Two electrons in an oblate quantum dot

Two electrons in a trap with frequencies 1, 1 and 2 have the relative Hamiltonian H = p² + ¼[x² + y² + 4z²] + λ/r on ℝ³, in oscillator units, with λ = 2. E₁ ≤ E₂ ≤ … are its triplet levels that are odd in z, with angular momentum 0 about that axis.

Bounds, including ρ, are rounded outwards (lower ones down, upper ones up). Gaps come from the printed numbers.

At λ = 0, the levels 2(i + ½) + (j + 1), with i odd and j = 0, 2, …, begin with 4 at (1, 0), 6 at (1, 2), 8 at (1, 4), 8 at (3, 0) and 10 at (1, 6). The tangent 2/r ≥ 3/2.07 − r²/2.07³ takes 0.450971 off each squared trap frequency, leaving modes 1.88389 and 0.74096. So E₁ ≥ 5.016 from 1.44928 + 1.5 × 1.88389 + 1 × 0.74096 and E₂ ≥ 6.497 from 1.44928 + 1.5 × 1.88389 + 3 × 0.74096.

Trial functions are rᵏ Y(l, m = 0) exp(−0.35r²), with θ the angle from the z axis and |l| ≤ k ≤ D. H sends rᵏ to [l(l + 1) − k(k + 1)]rᵏ⁻² + λrᵏ⁻¹ + (1.4k + 2.1)rᵏ + (−0.24 + 0.75 cos²θ)rᵏ⁺², and between l = 1, 3 and 5, cos²θ has diagonal 3/5, 23/45, 59/117 and couplings √(12/175) and √(400/6237).

Levels rise with λ, and if Eₙ₊₁ ≥ ρ, a state with mean η < ρ and variance σ² proves Eₙ ≥ η − σ²/(ρ − η). So start from E₅ ≥ 10, and raise λ while the Ritz value of E₄ (D = 28) stays under that.
λ | Ritz values just below η | η − σ²/(ρ − η) | from here on
2 | 5.21, 6.94, 8.78 | 9.0544 − (3.3×10⁻¹²)/(10 − 9.0544) | E₄ ≥ 9.054

At λ = 2, take ρ = 9.054. On the lowest three Ritz vectors, each negative eigenvalue μ of H − ρ against (H − ρ)² gives one of Lehmann's lower bounds ρ + 1/μ, from E₃ down. E₁'s gap is relative to its Coulomb shift 1.21.
D | functions | E₃ | E₂ | E₁ | σ² for E₁ | gap | time
4 | 6 | [6.62, 9.18] | [5.18, 7.40] | ≤ 5.244 | 0.17 | – | 8 ms
6 | 12 | [6.95, 8.97] | [5.64, 7.02] | [5.197, 5.211] | 0.023 | 1.2% | 10 ms
8 | 20 | [7.26, 8.85] | [6.76, 6.95] | [5.20668, 5.20764] | 0.0022 | 0.079% | 20 ms
12 | 42 | [8.714, 8.779] | [6.93497, 6.93540] | [5.2074225, 5.2074251] | 9.4×10⁻⁶ | 0.00021% | 20 ms
16 | 72 | [8.77649, 8.77719] | [6.9353356, 6.9353378] | [5.207424481, 5.207424489] | 2.6×10⁻⁸ | 6.6×10⁻⁷% | 30 ms
For E₁ alone, ρ = 6.497 would have served too. E₁'s trial state has weights 0.8767, 0.1150, 0.0079, 0.0004 in l = 1, 3, 5, 7, and under 0.0001 in each other l.